Raising a lower bound for paired electrons, a few operators at a time: 6 electrons in 5 orbitals of methanediol with its C–H6 bond stretched to 1.25 Å

Methanediol (CH₄O₂, SMILES OCO, with its heavy atoms numbered from the left), with its C–H6 bond stretched from 1.10 to 1.25 Å. Bond lengths in Å: C–O3 1.39. We keep 6 electrons in 5 localized RHF/def2-SVP orbitals, and freeze the other 20. Filled in the mean field: 1 = σ(C–O3), 2 = σ(C–H6), 3 = p(O3). Empty: 4 = σ*(C–H6), 5 = σ*(C–O3).

We keep only the states in which every orbital is empty or holds a pair (seniority zero), so that each orbital is a pseudospin. Let b_p remove the pair from orbital p, and n_p = b_p†b_p. Operators on different orbitals commute, b_p b_p = 0 and b_p b_p† = 1 − n_p. Then H = Σ ε_p n_p + Σ_(p<q) [V_pq n_p n_q + K_pq (b_p†b_q + b_q†b_p)], where ε is the energy of a pair, V the repulsion of two pairs and K the exchange integral. It is defined by these rounded values, in millihartree, and any others are zero.
ε1 = −6736, ε2 = −4508, ε3 = −5360, ε4 = −3265, ε5 = −4367
V12 = 1484, V13 = 2451, V14 = 1558, V15 = 2444, V23 = 1113, V24 = 2100, V25 = 1630, V34 = 1151, V35 = 2124, V45 = 1708
K12 = 9, K13 = 58, K14 = 12, K15 = 174, K23 = 3, K24 = 157, K25 = 22, K34 = 9, K35 = 25, K45 = 26

E₀ is the lowest energy of this H for 3 pairs. Leaving out states can only raise the energy, so a lower bound for this H is not one for the whole active space. ⟨H⟩ is linear in the moments, the expectation values of normal-ordered products. As H is real, we can take the state to be real, so that a product and its adjoint have the same moment. Minimizing ⟨H⟩ over all values of the moments that meet a chosen set of necessary conditions is a semidefinite program, and gives a lower bound (the moment or sum-of-squares hierarchy, or bootstrap).

The conditions that we impose are:
- Products of occupations have the moments of some probability distribution over determinants with 3 pairs. Any other moment has the box bounds ±0.5.
- The square O†O has ⟨O†O⟩ ≥ 0 for every real combination O of the operators in a chosen basis, so that their moment matrix ⟨A†B⟩ is positive semidefinite. The basis can hold products of b, b† and n on up to two orbitals. The matrix has a block for each change in the number of pairs: b (with nb), b† (with nb†), b†b (with 1, n and nn), bb and b†b†. A moment enters the program when it first appears in H or in a condition, so a larger basis can bring new unknowns. So we test a candidate on the known part of its matrix, leaving out the operators whose products with it are new moments.

This H is small enough to diagonalize, so we do that first. To make a trial state, we take the main kets of the exact lowest state, and optimize and round their amplitudes. This trial state, which we don't normalize, gives an upper bound. Its kets list the orbitals that hold a pair.
ψ = 200|1 2 3⟩ − 23|1 3 4⟩ − 16|2 3 5⟩ − 3|1 2 5⟩ − 2|1 3 5⟩ + 2|3 4 5⟩
Its energy is U ≈ −11588.109, and its correlation energy, counted from its first ket, is 32. The orbitals hold 1.99, 1.97, 2.00, 0.03 and 0.01 electrons. By the gap we mean U minus the lower bound, and by a gain or loss a rise or fall of the lower bound. We also use E₀ to judge our progress and decide when to stop.

We start with an empty basis. The bound is then −12051.

At each step we look for single operators or small groups that would rule out the current minimizer, and shortlist them, mainly by cheap estimates that use ψ. We try each candidate by solving again, and keep the one that raises the bound most per operator. Those that we show or work through are picked afterwards: the winner, and a sample that favours large gains and violations. Choices are made before rounding, and ties or very near ties are broken arbitrarily. Gains, losses and computed bounds follow from the rounded gaps, so a very small gain or loss shows as zero. Moments, matrix entries, weights and other diagnostics are each rounded from unrounded values, so they can disagree in the last digits, or show as zero when small. Numbers are computed in floating point unless they are called proved. Proved bounds are rounded outwards, and the windows between them come from the printed numbers, as do percentages. By the minimizer we mean the optimal moments, taken near their analytic centre if they aren't unique.

The dual solution is a certificate: it writes ⟨H⟩ as the bound plus nonnegative terms, such as weighted squares. A term's slack is its value in ψ, so the slacks add up to the gap and show where the bound, or ψ, falls short. In a tight certificate, an operator's square can therefore have a large weight only if the operator nearly annihilates ψ. A certificate's split into squares isn't unique, so squares that we quote in different places can come from different splits. In tables, O combines the new operators, and perhaps some already in the basis, so that its square has a negative average at the minimizer.

Step 1. The gap is 463. We try 22 candidates, and show 10.
The off-diagonal moments that lower the minimizer's energy most, relative to ψ, are ⟨b1†b5⟩ = −0.5 (−0.08 in ψ; coefficient 348 in ⟨H⟩, counting every term with this moment), ⟨b2†b4⟩ = −0.5 (−0.11 in ψ; coefficient 314 in ⟨H⟩) and ⟨b1†b3⟩ = −0.5 (0.00 in ψ; coefficient 116 in ⟨H⟩).
add | O | ⟨O†O⟩ | in ψ | gain
n1, b1†b5 | b1†b5 + 0.4 n1 | −0.24 | 0.10 | 160
1, b1†b5 | b1†b5 + 0.4 | −0.24 | 0.10 | 160
b5†b1, n5 | n5 + 0.4 b5†b1 | −0.24 | 0.10 | 154
b1, b4, b5 | b4 + b5 + 0.6 b1 | −1.8 | 0.28 | 192
b2, b4, b5 | b4 + b5 + 0.6 b2 | −1.8 | 0.23 | 187
b1†, b2†, b3† | b1† + b2† + b3† | −3.0 | 0.02 | 70
b1†, b5† | b1† + 0.4 b5† | −0.24 | 0.10 | 160
b1†, n1b3† | b1† + n1b3† | −1.0 | 0.01 | 58
b5†, n5b1† | n5b1† + 0.4 b5† | −0.24 | 0.10 | 160
n1b5†, n5b1† | n5b1† + 0.4 n1b5† | −0.24 | 0.10 | 160
We keep n1 and b1†b5. To see why b1†b5 and n1 go together, note that b1†b5|2 3 5⟩ = n1|1 2 3⟩. These kets have amplitudes −16 and 200 in ψ, so they cancel in b1†b5 + 0.08 n1. Its square averages to 0.000003 in ψ, against 0.0064 for b1†b5 alone. The new certificate has n1 in the square of b1†b5 + 0.08 n1, with weight 2202, and its cross terms with n1 supply all of the coefficient 348 of ⟨b1†b5⟩ in ⟨H⟩.

Step 2. The gap is 303. We try 22 candidates, and show 9.
Off the diagonal, the energy is lowered most by ⟨b2†b4⟩ = −0.5 (−0.11 in ψ; coefficient 314 in ⟨H⟩), ⟨b1†b3⟩ = −0.5 (0.00 in ψ; coefficient 116 in ⟨H⟩) and ⟨b4†b5⟩ = −0.5 (0.00 in ψ; coefficient 52 in ⟨H⟩).
The minimizer has ⟨b2†b3⟩ = −0.5 (0.00 in ψ; coefficient 6 in ⟨H⟩), ⟨n2⟩ = 1 and ⟨n2n3⟩ = 1. For O = b2† + n2b3†,
⟨O†O⟩ = [1 − ⟨n2⟩] + [⟨n2⟩ − ⟨n2n3⟩] + 2⟨b2†b3⟩ = 0.00 + 0.00 − 1.00 = −1.00, against 0.01 in ψ.
Adding b2† and n2b3† would constrain ⟨b2†b3⟩, whose box-bound term has slack 3. They gain 3. The new minimizer satisfies this square mainly by moving ⟨b2†b3⟩ from −0.5 to 0.
Other candidates:
add | O | ⟨O†O⟩ | in ψ | gain
b1†b3 | b1†b3 + 0.4 n1 | −0.23 | 0.17 | 48
n2, b2†b4 | b2†b4 + 0.4 n2 | −0.24 | 0.080 | 139
b4†b2, n4 | n4 + 0.4 b4†b2 | −0.24 | 0.080 | 139
b2, b4, b5 | b4 + b5 + 0.6 b2 | −1.8 | 0.23 | 184
b1†, b2†, b3† | b1† + b2† + b3† | −3.0 | 0.02 | 70
b2†, b4† | b2† + 0.4 b4† | −0.24 | 0.080 | 139
b2†, n2b4† | b2† + 0.4 n2b4† | −0.24 | 0.080 | 139
n2b4†, n4b2† | n4b2† + 0.4 n2b4† | −0.24 | 0.080 | 139
We keep n2 and b2†b4. Note that b2†b4|1 3 4⟩ = n2|1 2 3⟩. These kets have amplitudes −23 and 200 in ψ, so they cancel in b2†b4 + 0.12 n2. Its square averages to 0.00003 in ψ, against 0.013 for b2†b4 alone. The new certificate has n2 in the square of b2†b4 + 0.11 n2, with weight 1373, and its cross terms with n2 supply all of the coefficient 314 of ⟨b2†b4⟩ in ⟨H⟩.

Step 3. The gap is 163.6. We try 22 candidates, and show 11.
Terms with most slack, taking at most one from each block: 116(0.5 + ⟨b1†b3⟩) has 58; 52(0.5 + ⟨b4†b5⟩) has 26.
Off the diagonal, the energy is lowered most by ⟨b1†b3⟩ = −0.5 (0.00 in ψ; coefficient 116 in ⟨H⟩), ⟨b4†b5⟩ = −0.5 (0.00 in ψ; coefficient 52 in ⟨H⟩), ⟨b3†b5⟩ = −0.5 (−0.01 in ψ; coefficient 50 in ⟨H⟩) and ⟨b2†b5⟩ = −0.5 (−0.01 in ψ; coefficient 44 in ⟨H⟩).
The minimizer has ⟨b2†b3⟩ = −0.5 (0.00 in ψ; coefficient 6 in ⟨H⟩), ⟨n2⟩ = 0.99, ⟨n3⟩ = 1 and ⟨n2n3⟩ = 0.99. For O = b2†b3 + 0.4 n2,
⟨O†O⟩ = [⟨n3⟩ − ⟨n2n3⟩] + 0.16⟨n2⟩ + 0.8⟨b2†b3⟩ = 0.01 + 0.16 − 0.40 = −0.23, against 0.17 in ψ.
Adding b2†b3 would bring in the new moments ⟨n1b2†b3⟩, ⟨b1†b3†b2b5⟩ and ⟨n2b3†b4⟩, and constrain ⟨b3†b4⟩ and ⟨b2†b3⟩, whose box-bound terms have slack 9 + 3 = 12. It gains 2.6. The new minimizer satisfies this square mainly by moving ⟨b2†b3⟩ from −0.5 to −0.11.
Other candidates:
add | O | ⟨O†O⟩ | in ψ | gain
b1†b2 | b1†b2 + 0.8 n1 − 0.5 n2 | −0.70 | 0.11 | 8.8
b1†b3 | b1†b3 + 0.4 n1 | −0.23 | 0.17 | 48.0
b1†b3, b3†b1, n3 | n1 + b1†b3 − b3†b1 − n3 | −2.0 | 0.02 | 58.0
b2†b1 | b2†b1 + 0.8 n2 − 0.6 n1 | −0.74 | 0.062 | 8.8
b2†b5 | b2†b5 + 0.4 n2 | −0.24 | 0.15 | 18.9
b1†, b3† | b1† + b3† | −1.0 | 0.01 | 58.0
b1†, b3†, b4† | b1† + b3† + 0.6 b4† | −1.8 | 0.36 | 77.1
b1†, b3†, b5† | b3† + 0.9 b1† + 0.4 b5† | −1.2 | 0.10 | 82.7
b3†, n1b3†, n3b1† | n3b1† + 0.7 b3† + 0.7 n1b3† | −1.4 | 0.01 | 58.0
n1b3†, n3b1† | n1b3† + n3b1† | −1.0 | 0.01 | 58.0
We keep b1†b3.

Step 4. The gap is 115.6. We try 22 candidates, and show 9.
Off the diagonal, the energy is lowered most by ⟨b4†b5⟩ = −0.5 (0.00 in ψ; coefficient 52 in ⟨H⟩), ⟨b3†b5⟩ = −0.49 (−0.01 in ψ; coefficient 50 in ⟨H⟩) and ⟨b2†b5⟩ = −0.5 (−0.01 in ψ; coefficient 44 in ⟨H⟩).
The minimizer has ⟨b4†b5⟩ = −0.5 (0.00 in ψ; coefficient 52 in ⟨H⟩), ⟨n4⟩ = 0.01, ⟨n5⟩ = 0.01 and ⟨n4n5⟩ = 0. For O = b5†b4 + n5,
⟨O†O⟩ = [⟨n4⟩ − ⟨n4n5⟩] + ⟨n5⟩ + 2⟨b4†b5⟩ = 0.01 + 0.01 − 1.00 = −0.98, against 0.02 in ψ.
Adding b5†b4 and n5 would bring in 6 new moments, and constrain ⟨b4†b5⟩, whose box-bound term has slack 26. They gain 25.3, though neither helps alone.
Other candidates:
add | O | ⟨O†O⟩ | in ψ | gain
b1†b2 | b1†b2 + 0.8 n1 − 0.5 n2 | −0.69 | 0.11 | 8.8
b2†b1 | b2†b1 + 0.8 n2 − 0.5 n1 | −0.69 | 0.11 | 8.7
b2†b5 | b2†b5 + 0.4 n2 | −0.24 | 0.15 | 18.0
b3†b5 | b3†b5 + 0.4 n1 | −0.24 | 0.15 | 25.0
n1n3 | b1†b3 + 0.8 n1 − 0.7 n1n3 | −0.14 | 0.018 | 10.0
b1, b4, b5 | b4 + 0.9 b5 + 0.4 b1 | −1.2 | 0.12 | 35.8
b2, b4, b5 | b5 + 0.9 b4 + 0.4 b2 | −1.2 | 0.09 | 43.9
n4b5†, n5b4† | n4b5† + n5b4† | −1.0 | 0.02 | 25.3
We keep b3†b5. The new certificate has b3†b5 in the square of b3†b5 + 0.46 b1†b3 + 0.05 n1, with weight 529.

Step 5. The gap is 90.6. We try 22 candidates, and show 7.
Terms with most slack: 52(0.5 + ⟨b4†b5⟩) has 26; 44(0.5 + ⟨b2†b5⟩) has 22.
The minimizer has ⟨b4†b5⟩ = −0.5 (0.00 in ψ; coefficient 52 in ⟨H⟩), ⟨b1†b4⟩ = −0.5 (0.00 in ψ; coefficient 24 in ⟨H⟩), ⟨n1⟩ = 0.99, ⟨n4⟩ = 0.01, ⟨n5⟩ = 0.01 and ⟨b1†b5⟩ = −0.10. For O = b4 + 0.9 b5 + 0.4 b1,
⟨O†O⟩ = ⟨n4⟩ + 0.81⟨n5⟩ + 0.16⟨n1⟩ + 1.8⟨b4†b5⟩ + 0.8⟨b1†b4⟩ + 0.72⟨b1†b5⟩ = 0.01 + 0.01 + 0.16 − 0.90 − 0.40 − 0.07 = −1.19, against 0.12 in ψ.
Adding b1, b4 and b5 would constrain ⟨b4†b5⟩ and ⟨b1†b4⟩, whose box-bound terms have slack 26 + 12 = 38. They gain 35.8.
Other candidates:
add | O | ⟨O†O⟩ | in ψ | gain
b1†b2 | b1†b2 + 0.8 n1 − 0.5 n2 | −0.69 | 0.11 | 8.8
b2†b1 | b2†b1 + 0.8 n2 − 0.5 n1 | −0.69 | 0.11 | 8.7
b2†b5 | b2†b5 + 0.4 n2 | −0.24 | 0.15 | 18.0
b2, b4, b5 | b5 + 0.9 b4 + 0.4 b2 | −1.2 | 0.09 | 43.9
b1†, b2†, b3† | b2† + 0.8 b1† + 0.8 b3† | −1.7 | 0.02 | 21.3
n4b5†, n5b4† | n4b5† + n5b4† | −1.0 | 0.02 | 25.3
We keep b2†b5.

Step 6. The gap is 72.6. We try 23 candidates, and show 11.
(a) The minimizer has ⟨b2†b3⟩ = −0.5 (0.00 in ψ; coefficient 6 in ⟨H⟩), ⟨n2⟩ = 0.99, ⟨n3⟩ = 1 and ⟨n2n3⟩ = 0.99. For O = b2†b3 + 0.4 n2,
⟨O†O⟩ = [⟨n3⟩ − ⟨n2n3⟩] + 0.16⟨n2⟩ + 0.8⟨b2†b3⟩ = 0.01 + 0.16 − 0.40 = −0.23, against 0.17 in ψ.
Adding b2†b3 would bring in 4 new moments, and constrain ⟨b3†b4⟩ and ⟨b2†b3⟩, whose box-bound terms have slack 9 + 3 = 12. It gains 2.5.
(b) The minimizer has ⟨n2b4†b5⟩ = −0.5 (0.00 in ψ; coefficient 0 in ⟨H⟩), ⟨n5⟩ = 0.01 and ⟨n4n5⟩ = 0.01. For O = b4†b5 + 0.4 n2,
⟨O†O⟩ = [⟨n5⟩ − ⟨n4n5⟩] + 0.16⟨n2⟩ + 0.8⟨n2b4†b5⟩ = 0.00 + 0.16 − 0.40 = −0.24, against 0.16 in ψ.
Adding b4†b5 would bring in 5 new moments, and constrain ⟨n2b4†b5⟩, whose box-bound term has slack 26. It gains 26.0.
(c) The minimizer has ⟨b1†b2⟩ = −0.5 (0.00 in ψ; coefficient 18 in ⟨H⟩), ⟨n1⟩ = 0.99 and ⟨n1n2⟩ = 0.99. For O = b2†b1 + 0.8 n2 − 0.6 n1,
⟨O†O⟩ = [⟨n1⟩ − ⟨n1n2⟩] + 0.64⟨n2⟩ + 0.36⟨n1⟩ + 1.6⟨b1†b2⟩ − 0.96⟨n1n2⟩ = 0.00 + 0.63 + 0.36 − 0.80 − 0.95 = −0.76, against 0.062 in ψ.
Adding b2†b1 would bring in the new moments ⟨n2b1†b4⟩ and ⟨b1†b3†b2b5⟩, and constrain ⟨b1†b4⟩ and ⟨b1†b2⟩, whose box-bound terms have slack 12 + 9 = 21. It gains 9.0.
Gains from other candidates: b1†b2 → 12.3; b1†b4 → 9.5; n3 → 9.7; b4†b5 and n2n4 → 26.0; b5†b4 → 25.9; n2n3 → 9.7; n2b4 and n2b5 → 26.0; b2b4 and b2b5 → 26.0.
We keep b4†b5. The new certificate has b4†b5 in the square of b2†b4 + 0.43 b4†b5 + 0.11 n2, with weight 536.

Step 7. The gap is 46.6. We try 22 candidates, and show 8.
Terms with most slack: 24(0.5 + ⟨b1†b4⟩) has 12; the square of b1†b3 + 0.7 b1†b5 + 0.37 b3†b5 + 0.23 b2†b5 + … with weight 385 has 11; 18(0.5 + ⟨b1†b2⟩) has 9.
(a) The minimizer has ⟨n2b1†b3⟩ = −0.11 (0.00 in ψ; coefficient 0 in ⟨H⟩), ⟨n2⟩ = 0.99, ⟨n3⟩ = 1, ⟨n1n3⟩ = 0.99 and ⟨n2n3⟩ = 0.99. For O = b1†b3 + 0.8 n2 − 0.7 n2n3,
⟨O†O⟩ = [⟨n3⟩ − ⟨n1n3⟩] + 0.64⟨n2⟩ + 0.49⟨n2n3⟩ + 1.6⟨n2b1†b3⟩ − 1.12⟨n2n3⟩ = 0.010 + 0.634 + 0.485 − 0.176 − 1.109 = −0.156, against 0.018 in ψ.
Adding n2n3 would bring in 4 new moments. It gains 9.7.
(b) The minimizer has ⟨b1†b2⟩ = −0.5 (0.00 in ψ; coefficient 18 in ⟨H⟩), ⟨n1⟩ = 0.99, ⟨n5⟩ = 0.01, ⟨n1n5⟩ = 0, ⟨n2n5⟩ = 0 and ⟨n5b1†b2⟩ = 0.01. For O = b1†b5† + b2†b5†,
⟨O†O⟩ = [1 − ⟨n1⟩ − ⟨n5⟩ + ⟨n1n5⟩] + [1 − ⟨n2⟩ − ⟨n5⟩ + ⟨n2n5⟩] + 2[⟨b1†b2⟩ − ⟨n5b1†b2⟩] = 0.00 + 0.00 − 1.02 = −1.02, against 0.01 in ψ.
Adding b1†b5† and b2†b5† would constrain ⟨b1†b2⟩, whose box-bound term has slack 9.0. They gain 9.2.
(c) The minimizer has ⟨n1n2⟩ = 0.99. For O = n1b2† + n2b1†,
⟨O†O⟩ = [⟨n1⟩ − ⟨n1n2⟩] + [⟨n2⟩ − ⟨n1n2⟩] + 2⟨b1†b2⟩ = 0.00 + 0.00 − 1.00 = −1.00, against 0.02 in ψ.
Adding n1b2† and n2b1† would constrain ⟨b1†b2⟩, whose box-bound term has slack 9.0. They gain 9.0.
Gains from other candidates: b1†b2 → 12.1; b2†b1 → 12.1; b1† and b2† → 8.8; b2† and n2b1† → 9.0; b1†b5†, b2†b5† and b4†b5† → 23.8.
We keep b1†b2. The new certificate has b1†b2 in the square of b3†b5 − 0.18 b1†b2 − 0.14 b1†b5 − 0.05 n1 + …, with weight 945, and its cross terms with b1†b2 supply all of the coefficient 18 of ⟨b1†b2⟩ in ⟨H⟩.

Step 8. The gap is 34.5. We try 27 candidates, and show 8.
Terms with most slack: 24(0.5 + ⟨b1†b4⟩) has 12; the square of b1†b3 + 0.58 b1†b5 + 0.35 b2†b5 + 0.21 b3†b5 + … with weight 452 has 9.
Off the diagonal, the energy is lowered most by ⟨b1†b3⟩ = −0.10 (0.00 in ψ; coefficient 116 in ⟨H⟩), ⟨b1†b4⟩ = −0.5 (0.00 in ψ; coefficient 24 in ⟨H⟩) and ⟨b3†b4⟩ = −0.5 (0.00 in ψ; coefficient 18 in ⟨H⟩).
The minimizer has ⟨b3†b4⟩ = −0.5 (0.00 in ψ; coefficient 18 in ⟨H⟩) and ⟨b1†b4⟩ = −0.5 (0.00 in ψ; coefficient 24 in ⟨H⟩). For A = b1†b5†, B = b3†b5† and C = b4†b5†,
⟨A†A⟩ = 1 − ⟨n1⟩ − ⟨n5⟩ + ⟨n1n5⟩ = 0
⟨A†B⟩ = ⟨b1†b3⟩ − ⟨n5b1†b3⟩ = −0.10, ⟨B†B⟩ = 1 − ⟨n3⟩ − ⟨n5⟩ + ⟨n3n5⟩ = 0
⟨A†C⟩ = ⟨b1†b4⟩ − ⟨n5b1†b4⟩ = −0.50, ⟨B†C⟩ = ⟨b3†b4⟩ − ⟨n5b3†b4⟩ = −0.50, ⟨C†C⟩ = 1 − ⟨n4⟩ − ⟨n5⟩ + ⟨n4n5⟩ = 0.98
So O = A + B + 0.7C has ⟨O†O⟩ = −1.1, against 0.48 in ψ.
Adding b1†b5†, b3†b5† and b4†b5† would constrain ⟨b1†b4⟩ and ⟨b3†b4⟩, whose box-bound terms have slack 12.0 + 9.0 = 21.0. They gain 28.4.
Other candidates:
add | O | ⟨O†O⟩ | in ψ | gain
b1†b4 | b1†b4 + 0.4 n1 | −0.24 | 0.16 | 10.3
b2†b1, b3†b1 | b2†b1 + b3†b1 | −1.0 | 0.01 | 11.0
b3†b2 | b3†b2 + 0.8 n1 − 0.5 n2 | −0.70 | 0.10 | 9.6
n3 | b1†b3 + 0.7 n1 − 0.7 n3 | −0.13 | 0.011 | 6.6
n2n3 | b1†b3 + 0.8 n2 − 0.7 n2n3 | −0.14 | 0.018 | 6.6
b1†, b3†, b4† | b1† + b3† + 0.7 b4† | −1.1 | 0.49 | 26.0
n1b2†, n2b3† | n1b2† + n2b3† | −1.0 | 0.01 | 3.0
We keep b1†b4.

Step 9. The gap is 24.15. We try 31 candidates, and show 7.
Terms with most slack: the square of b1†b3 + 0.66 b1†b5 + 0.42 b2†b5 + 0.2 n1 + … with weight 397 has 10; 18(0.5 + ⟨n1b3†b4⟩) has 9; 6.0(0.5 + ⟨n1b2†b3⟩) has 3.0.
Off the diagonal, the energy is lowered most by ⟨b1†b3⟩ = −0.10 (0.00 in ψ; coefficient 116 in ⟨H⟩), ⟨b3†b4⟩ = −0.49 (0.00 in ψ; coefficient 18 in ⟨H⟩) and ⟨b1†b5⟩ = −0.104 (−0.080 in ψ; coefficient 348 in ⟨H⟩).
add | O | ⟨O†O⟩ | in ψ | gain
b2†b1, b3†b1 | b2†b1 + b3†b1 | −1.0 | 0.01 | 12.51
b3†b2 | b3†b2 + 0.8 n1 − 0.5 n2 | −0.71 | 0.10 | 10.37
b3†b4 | b3†b4 + 0.4 n1 | −0.24 | 0.16 | 14.23
b4†b2 | b1†b2 + 0.6 n1 − 0.6 n2 + 0.2 b4†b2 | −0.021 | 0.027 | 0.60
n2n3 | b1†b3 + 0.8 n2 − 0.7 n2n3 | −0.14 | 0.018 | 7.45
b4†, n1b2†, n1b3† | n1b3† + 0.9 n1b2† + 0.4 b4† | −1.2 | 0.09 | 13.04
n1b2†, n1b3†, n1b4† | n1b3† + 0.9 n1b2† + 0.4 n1b4† | −1.2 | 0.09 | 13.11
We keep b3†b4.

Step 10. The gap is 9.92. We try 31 candidates, and show 8.
Terms with most slack: the square of b1†b5 + 0.66 b2†b5 + 0.6 b1†b3 + 0.58 b3†b5 + … with weight 263 has 3.9; 6.0(0.5 + ⟨b2†b3⟩) has 3.0.
Off the diagonal, the energy is lowered most by ⟨b1†b5⟩ = −0.098 (−0.080 in ψ; coefficient 348 in ⟨H⟩), ⟨b1†b3⟩ = −0.05 (0.00 in ψ; coefficient 116 in ⟨H⟩), ⟨b2†b3⟩ = −0.5 (0.00 in ψ; coefficient 6 in ⟨H⟩) and ⟨b2†b5⟩ = −0.06 (−0.01 in ψ; coefficient 44 in ⟨H⟩).
add | O | ⟨O†O⟩ | in ψ | gain
b2†b1, b3†b1 | b2†b1 + b3†b1 | −1.0 | 0.01 | 6.78
b2†b3 | b2†b3 + 0.4 n2 | −0.23 | 0.17 | 2.97
b3†b2 | b3†b2 + 0.8 n1 − 0.5 n2 | −0.70 | 0.10 | 5.14
n3 | b1†b3 + 0.8 n1 − 0.7 n3 | −0.056 | 0.021 | 2.24
b3†, n2b3†, n3b2† | n3b2† + 0.7 b3† + 0.7 n2b3† | −1.4 | 0.01 | 3.00
n2b3†, n3b2† | n2b3† + n3b2† | −1.0 | 0.01 | 3.00
b2†b4†, b3†b4† | b2†b4† + b3†b4† | −1.0 | <0.01 | 3.00
b2†b5†, b3†b5† | b2†b5† + b3†b5† | −1.0 | 0.01 | 3.01
We keep b3†b2.

If a square averages to −v at the minimizer, forcing it up to zero should raise the bound by about kv²/2, where k is its stiffness. A new operator often gains more than that, since it allows other squares too. One extra solve gives the stiffness of every square: 1/k = gᵀ(∇²Φ)⁻¹g, where g is the gradient of that average with respect to the independent moments, and Φ = −μ Σ log det is the interior-point solver's barrier, summed over the blocks and scalar inequalities, at the central path's point with μ = gap/200. These estimates can be a poor guide, so we leave them out at steps where box bounds account for much of the gap, and out of a step's table, or its set of worked examples, if that has an estimate far above the gap.

Step 11. The gap is 4.78. We try 29 candidates, and show 10.
Terms with most slack: the square of b1†b5 + 0.73 b1†b4 + 0.67 b2†b5 − 0.5 b4†b5 + … with weight 149 has 2.4.
Off the diagonal, the energy is lowered most by ⟨b1†b5⟩ = −0.091 (−0.080 in ψ; coefficient 348 in ⟨H⟩), ⟨b2†b5⟩ = −0.06 (−0.01 in ψ; coefficient 44 in ⟨H⟩), ⟨b1†b4⟩ = −0.06 (0.00 in ψ; coefficient 24 in ⟨H⟩) and ⟨b1†b3⟩ = −0.009 (0.001 in ψ; coefficient 116 in ⟨H⟩).
add | lowest eigenvector of the enlarged matrix | eigenvalue −v | eigenvector's square in ψ | k | kv²/2 | gain
1, b3†b1, b5†b1 | 0.6 b3†b1 − 0.4 n1 − 0.3 b4†b5 + 0.5 + … | −0.0090 | 0.0012 | 110000 | 4.5 | 3.20
b2†b1 | 0.8 b4†b5 − 0.6 b2†b1 − 0.3 b1†b2 + 0.08 n2 + … | −0.0052 | 0.00085 | 150000 | 2.0 | 1.99
b3†b1 | 0.7 b3†b1 − 0.5 b4†b5 + 0.3 b1†b2 − 0.3 n2 + … | −0.00087 | 0.0036 | 260000 | 0.10 | 0.09
b4†b2 | 0.6 n1 + 0.5 b1†b2 − 0.5 n2 + 0.1 b4†b2 + … | −0.0061 | 0.0062 | 44000 | 0.82 | 1.06
b5†b1 | 0.6 n2 − 0.6 n1 − 0.5 b1†b3 + 0.05 b5†b1 + … | −0.0024 | 0.0062 | 330000 | 1.0 | 0.43
b5†b2 | 0.8 b1†b2 − 0.3 b4†b5 + 0.3 n1 + 0.1 b5†b2 + … | −0.0076 | 0.0026 | 53000 | 1.5 | 2.56
b5†b4 | 0.7 b1†b2 − 0.6 b5†b4 − 0.3 b4†b5 + 0.1 b3†b2 + … | −0.0054 | 0.00074 | 200000 | 2.9 | 2.69
n3n5 | 0.5 b1†b3 − 0.5 b3†b2 − 0.5 n2 + 0.3 n3n5 + … | −0.00069 | 0.0044 | 770000 | 0.18 | 0.12
b1†b4†, b2†b5†, b3†b4† | 0.7 b1†b4† + 0.6 b3†b4† − 0.4 b2†b5† | −0.011 | 0.0002 | 70000 | 4.2 | 3.43
b1†b5†, b3†b5† | 0.7 b1†b5† + 0.7 b3†b5† | −0.011 | 0 | 52000 | 3.1 | 1.05
We keep b5†b4.

Step 12. The gap is 2.090. We try 28 candidates, and show 8.
Terms with most slack: the square of b2†b5 − 0.88 b1†b5 − 0.84 b1†b3 − 0.63 n1 + … with weight 122 has 1.3.
(a) The minimizer has ⟨b1†b3⟩ = −0.011 (0.001 in ψ; coefficient 116 in ⟨H⟩), ⟨n1⟩ = 0.993, ⟨n3⟩ = 1.000, ⟨n5⟩ = 0.007, ⟨n1n5⟩ = 0.000, ⟨n3n5⟩ = 0.007 and ⟨n5b1†b3⟩ = 0.001. For O = b1†b5† + b3†b5†,
⟨O†O⟩ = [1 − ⟨n1⟩ − ⟨n5⟩ + ⟨n1n5⟩] + [1 − ⟨n3⟩ − ⟨n5⟩ + ⟨n3n5⟩] + 2[⟨b1†b3⟩ − ⟨n5b1†b3⟩] = 0.000 + 0.000 − 0.024 = −0.024, against 0 in ψ.
Adding b1†b5† and b3†b5† would give the enlarged matrix the lowest eigenvalue −0.012, whose eigenvector's square has stiffness 87000, which suggests a gain of 6.3, except that a gain can't exceed the gap. They gain 1.195.
(b) The minimizer has ⟨n1n3⟩ = 0.9928. For O = n1 − n1n3 + 0.9 b1†b3,
⟨O†O⟩ = ⟨n1⟩ + ⟨n1n3⟩ + 0.81[⟨n3⟩ − ⟨n1n3⟩] − 2⟨n1n3⟩ + 1.8⟨b1†b3⟩ = 0.9930 + 0.9928 + 0.0058 − 1.9856 − 0.0198 = −0.0138, against 0.0075 in ψ.
Adding n1n3 would bring in 6 new moments, and give eigenvalue −0.0052 and stiffness 270000, so we expect 3.7, except that a gain can't exceed the gap. It gains 0.921.
Gains from other candidates: the constant and b3†b1 → 1.298; b4†b2 → 0.824; n5 → 0.323; n2n4 → 0.125; n1b3† and n3b1† → 0.909; b1†b2† and b2†b3† → 1.171.
We keep n1n3. Note that n1n3|1 2 3⟩ = n1|1 2 3⟩. So this ket of ψ is annihilated by n1n3 − n1. Its square averages to less than 0.001 in ψ, against 1.0 for n1n3 alone. The new certificate has n1n3 in the square of n1 + 0.97 b3†b5 − 0.92 n1n3 + 0.35 b3†b4 + …, with weight 212.

Step 13. The gap is 1.169. We try 27 candidates, and show 10.
Terms with most slack: the square of b2†b5 + 0.95 b1†b4 − 0.94 b1†b2 + 0.8 b5†b4 + … with weight 274 has 0.51; 1359⟨n1n3n5⟩ has 0.13.
(a) The minimizer has ⟨n1b4†b5⟩ = −0.007 (0.001 in ψ; coefficient 0 in ⟨H⟩). For A = n1n5, B = b1†b2 and C = b5†b4,
⟨A†A⟩ = ⟨n1n5⟩ = 0.000
⟨A†B⟩ = ⟨n5b1†b2⟩ = 0.0015, ⟨B†B⟩ = ⟨n2⟩ − ⟨n1n2⟩ = 0.006
⟨A†C⟩ = ⟨n1b4†b5⟩ = −0.0067, ⟨B†C⟩ = ⟨b1†b4†b2b5⟩ = 0.009, ⟨C†C⟩ = ⟨n4⟩ − ⟨n4n5⟩ = 0.013
So O = A − 0.7B + 0.7C has ⟨O†O⟩ = −0.011, against 0.0014 in ψ.
Adding n1n5 would bring in the new moments ⟨n1n5b2†b3⟩, ⟨n1n5b2†b4⟩ and ⟨n1n5b3†b4⟩, and give eigenvalue −0.0055 and stiffness 8000, so we expect 0.12. It gains 0.829.
(b) The minimizer has ⟨b1†b3⟩ = −0.0016 (0.0012 in ψ; coefficient 116 in ⟨H⟩). For A = b1†b5†, B = b3†b5† and C = b4†b5†,
⟨A†A⟩ = 1 − ⟨n1⟩ − ⟨n5⟩ + ⟨n1n5⟩ = 0
⟨A†B⟩ = ⟨b1†b3⟩ − ⟨n5b1†b3⟩ = −0.0032, ⟨B†B⟩ = 1 − ⟨n3⟩ − ⟨n5⟩ + ⟨n3n5⟩ = 0.0000
⟨A†C⟩ = ⟨b1†b4⟩ − ⟨n5b1†b4⟩ = −0.02, ⟨B†C⟩ = ⟨b3†b4⟩ − ⟨n5b3†b4⟩ = −0.01, ⟨C†C⟩ = 1 − ⟨n4⟩ − ⟨n5⟩ + ⟨n4n5⟩ = 0.98
So O = A + B + 0.03C has ⟨O†O⟩ = −0.0073, against 0.00088 in ψ.
Adding b1†b5†, b3†b5† and b4†b5† would give eigenvalue −0.0036 and stiffness 110000, so we expect 0.71. They gain 0.576.
Gains from other candidates: b4†b1 → 0.294; b5†b2 → 0.586; b5†b2 and n1n5 → 0.988; b5†b3 → 0.298; n5 → 0.170; n2n4 → 0.120; b1†, n1b3† and n5b1† → 0.292; b1†b5† and b3†b5† → 0.292.
We keep n1n5. The new certificate has n1n5 in the square of n1n5 − 0.41 n1 + 0.39 n1n3 − 0.14 b1†b5 + …, with weight 2117.

Step 14. The gap is 0.340. We try 27 candidates, and show 7.
Terms with most slack: the square of b1†b4 + 0.95 b3†b4 − 0.21 b1†b5 + 0.1 b1†b2 + … with weight 488 has 0.22.
(a) The minimizer has ⟨b1†b4†b3b5⟩ = 0.0009 (0.0000 in ψ; coefficient 0 in ⟨H⟩) and ⟨n1b2†b5⟩ = −0.0110 (−0.0098 in ψ; coefficient 0 in ⟨H⟩). For A = b5†b4, B = n1n5, C = b1†b3 and D = b5†b2,
⟨A†A⟩ = ⟨n4⟩ − ⟨n4n5⟩ = 0.01284
⟨A†B⟩ = ⟨n1b4†b5⟩ = 0.00110, ⟨B†B⟩ = ⟨n1n5⟩ = 0.0003
⟨A†C⟩ = ⟨b1†b4†b3b5⟩ = 0.0009, ⟨B†C⟩ = ⟨n5b1†b3⟩ = 0.0012, ⟨C†C⟩ = ⟨n3⟩ − ⟨n1n3⟩ = 0.0061
⟨A†D⟩ = ⟨b2†b4⟩ − ⟨n5b2†b4⟩ = −0.1131, ⟨B†D⟩ = ⟨n1b2†b5⟩ = −0.0110, ⟨C†D⟩ = ⟨b1†b2†b3b5⟩ = 0, ⟨D†D⟩ = ⟨n2⟩ − ⟨n2n5⟩ = 0.981
So O = A + 0.7B − 0.3C + 0.12D has ⟨O†O⟩ = −0.00083, against 0.00019 in ψ.
Adding b5†b2 would bring in the new moments ⟨b1†b2†b4b5⟩ and ⟨b2†b3†b4b5⟩, and give eigenvalue −0.00068 and stiffness 340000, so we expect 0.079. It gains 0.159.
(b) The minimizer has ⟨b1†b4†b3b5⟩ = 0.00093 (0.0000 in ψ; coefficient 0 in ⟨H⟩), ⟨n1n2⟩ = 0.981, ⟨n1n4⟩ = 0.01292, ⟨n3n5⟩ = 0.0062, ⟨n1b2†b4⟩ = −0.11276 and ⟨b1†b2†b3b5⟩ = 0. For O = b1b4 − 0.15 b3b5 + 0.11 b1b2,
⟨O†O⟩ = ⟨n1n4⟩ + 0.0225⟨n3n5⟩ + 0.0121⟨n1n2⟩ − 0.3⟨b1†b4†b3b5⟩ + 0.22⟨n1b2†b4⟩ − 0.033⟨b1†b2†b3b5⟩ = 0.012920 + 0.000140 + 0.011870 − 0.000279 − 0.024807 + 0.000000 = −0.000156, against 0.00017 in ψ.
Adding b1b2, b1b4 and b3b5 would give eigenvalue −0.00017 and stiffness 6000000, so we expect 0.087. They gain 0.115.
Gains from other candidates: the constant → 0.083; b2†b1 → 0.122; b2†b3, b4†b3 and b5†b3 → 0.238; n3 and n4 → 0.209; b1†b2† and b1†b3† → 0.082.
We keep b5†b2. Note that b5†b4|1 3 4⟩ = b5†b2|1 2 3⟩. These kets have amplitudes −23 and 200 in ψ, so they cancel in b5†b4 + 0.12 b5†b2. Its square averages to 0.00002 in ψ, against 0.013 for b5†b4 alone. The new certificate has b5†b2 in the square of b5†b4 + 0.83 b1†b5 + 0.31 b2†b4 + 0.11 b5†b2 + …, with weight 723, and its cross terms with b5†b2 supply 159 of the coefficient 314 of ⟨b2†b4⟩ in ⟨H⟩.

Step 15. The gap is 0.181. We try 26 candidates, and show 7.
Terms with most slack: the square of b1†b4 + 0.3 b3†b4 − 0.29 b1†b5 − 0.26 b5†b4 + … with weight 802 has 0.104.
add | eigenvector | −v | in ψ | k | kv²/2 | gain
1, b4†b2 | 0.6 b1†b2 − 0.5 n2 + 0.3 b3†b2 + 0.4 + … | −0.0013 | 0.00012 | 120000 | 0.10 | 0.097
1, b4†b2, n1n2 | 0.6 b1†b2 − 0.4 n1n2 + 0.3 b3†b2 − 0.3 n2 + … | −0.0019 | 0.00008 | 60000 | 0.11 | 0.097
b4†b1 | 0.7 b2†b5 + 0.7 b4†b5 − 0.2 b1†b2 + 0.05 b4†b1 + … | −0.00034 | 0.00014 | 490000 | 0.028 | 0.070
n4 | 0.7 b1†b2 + 0.4 b3†b2 + 0.3 b1†b5 − 0.3 n4 + … | −0.00052 | 0.00043 | 360000 | 0.049 | 0.085
b5†b3 | 0.7 b1†b3 + 0.5 n1 − 0.5 n1n3 + 0.06 b5†b3 + … | −0.00015 | 0.000004 | 500000 | 0.006 | 0.020
n5 | 0.8 b5†b4 − 0.4 b1†b2 − 0.4 b2†b4 − 0.1 n5 + … | −0.000058 | 0.000070 | 18000000 | 0.030 | 0.052
b1†b4†, b2†b4†, b4†b5† | 0.7 b1†b4† + 0.7 b2†b4† + 0.06 b4†b5† | −0.0015 | <0.00001 | 96000 | 0.11 | 0.077
We keep n4.

With 17 operators added, the bound is −11588.205 and the gap is 0.096. We stop here, because little is left to gain in this way.

Gains from completing one block: b†b → 0.014; b → 0.014; b† → 0.014; bb → 0.010; b†b† → 0.014.
Putting every allowed operator into the basis would leave a gap of 0.082.

To see which of the first 14 choices still matter, we take each out of the final basis in turn:
operators | gain when added | loss if removed now
n1, b1†b5 | 160 | 264.0
n2, b2†b4 | 139 | 1.045
b1†b3 | 48.0 | 94.7
b3†b5 | 25.0 | 24.77
b2†b5 | 18.0 | 0.045
b4†b5 | 26.0 | 0.026
b1†b2 | 12.1 | 12.06
b1†b4 | 10.3 | 20.93
b3†b4 | 14.23 | 8.96
b3†b2 | 5.14 | 3.11
b5†b4 | 2.69 | 0.237
n1n3 | 0.921 | 0.455
n1n5 | 0.829 | 0.338
b5†b2 | 0.159 | 0.100

A cheaper search takes the candidate with the highest score per operator at each step, without trying the others. Let −v be the lowest eigenvalue that the candidate's block would have at the minimizer, and s the average in ψ of that eigenvector's square. From the same start, each score picks up to 13 operators, and stops sooner if it finds no candidate that fits. These are its picks, and the gap after each:
By the violation v: b1†, b2† and b3† → 393; b4† → 232.9; b5† → 22.80; n4b5† and n5b4† → 0.712; b4†b2, n4 and b4†b5 → 0.272; n5b2† → 0.270; b2†b5 → 0.256; n4b2† → 0.128.
By the relative violation v/(v + s): b1† and b3† → 405; b2† → 393; n2b4† → 253.8; n3b4† → 244.9; b4† → 232.9; b5† → 22.80; n5b4† → 4.07; n4b5† → 0.711; n4b2† → 0.596; n4b1† → 0.591; n2b1† → 0.579; n5b1† → 0.526.
By their product v²/(v + s): b1†, b2† and b3† → 393; b4† and b5† → 22.80; n4b5† and n5b4† → 0.712; b4†b2, n4 and b4†b5 → 0.272; n5b2† → 0.270; b2†b5 → 0.256; n4b2† → 0.128.
The search above left 2.090 after 13 operators.

For a proof in whole numbers, we take the conditions that we chose, and leave out operators or split blocks wherever that loses little. We then search for whole numbers near their sum-of-squares certificate for 20⟨H⟩, by lattice reduction and simulated annealing. Each Gram matrix Z below is given by its lower triangle. It is positive semidefinite, since in Gaussian elimination every pivot is positive, and so Σ Z_AB ⟨A†B⟩ ≥ 0.

n1n5: 30711
b1†b5: −9043 29533
b5†b4: −517 12961 17575
b1†b4: 0 1508 1123 17567
b1†b2: 268 644 −2836 342 13940
b2†b5: 153 −268 0 −835 5818 13469
b3†b2: 0 134 −438 0 −9 1745 10701
b3†b4: 0 934 51 0 0 −224 0 10253
b2†b4: 0 2836 694 565 614 −909 367 588 9924
b3†b5: −2632 3562 1434 10 34 0 0 0 438 6640
n1: −11674 3480 2025 240 180 276 95 −13 342 1021 5190
n1n3: 10570 0 −36 0 0 −83 −35 193 0 −521 −4650 4561
b1†b3: −3562 500 −934 180 60 −34 0 60 0 222 1160 −1124 503
b5†b2: 218 1458 1785 0 770 483 97 0 120 149 150 83 −134 270
b4†b5: 71 0 49 −43 835 1785 224 31 −165 0 0 36 −10 74 249
n2: 342 −770 −870 0 −9 −204 18 0 1013 −97 −207 79 9 −99 −39 180
n4: 338 −1123 −758 −29 −565 −557 −588 −88 −94 −51 −244 69 0 −137 −79 69 142
Pivots: 30711, 26870, 11460, 17468, 13028, 10779, 10369, 10203, 9427, 6120, 398, 13, 9.0, 0.03, 4.3, 0.06, 0.24

Subtract the averages of all these from 20⟨H⟩. For example, these coefficients of 20⟨H⟩ split as follows:
⟨b1†b3⟩: 2320 = 2320 (b†b)
⟨b1†b5⟩: 6960 = 6960 (b†b)
⟨b2†b4⟩: 6280 = 6280 (b†b)
⟨b2†b5⟩: 880 = 880 (b†b)
⟨b3†b5⟩: 1000 = 1000 (b†b)
⟨b4†b5⟩: 1040 = 1040 (b†b)
The part of the remainder that has only occupations is −139910⟨n1⟩ − 115251⟨n2⟩ − 107703⟨n3⟩ − 120761⟨n4⟩ − 137231⟨n5⟩ + 44034⟨n1n2⟩ + 54262⟨n1n3⟩ + 49215⟨n1n4⟩ + 71050⟨n1n5⟩ + 32961⟨n2n3⟩ + 51786⟨n2n4⟩ + 46339⟨n2n5⟩ + 33273⟨n3n4⟩ + 49120⟨n3n5⟩ + 51984⟨n4n5⟩ − 158⟨n1n2n3⟩ − 684⟨n1n2n5⟩ − 138⟨n1n3n4⟩ − 21140⟨n1n3n5⟩ − 676⟨n1n4n5⟩.
Its lowest values on determinants are −231765 on n1n2n3, −231765 on n2n3n5, −231762 on n1n3n4, −231653 on n1n2n5, −231552 on n1n3n5 and −231318 on n3n4n5.
Every other moment cancels.
So E₀ ≥ −231765/20. The computed bound was −11588.205, so this shorter proof gives up 0.045.

With the trial state, we have proved −11588.250 ≤ E₀ ≤ −11588.108, a window of 0.142, or 0.44% of ψ's correlation energy. Our earlier diagonalization gave E₀ ≈ −11588.191, so the lower bound is off by 0.059 and the upper by 0.083.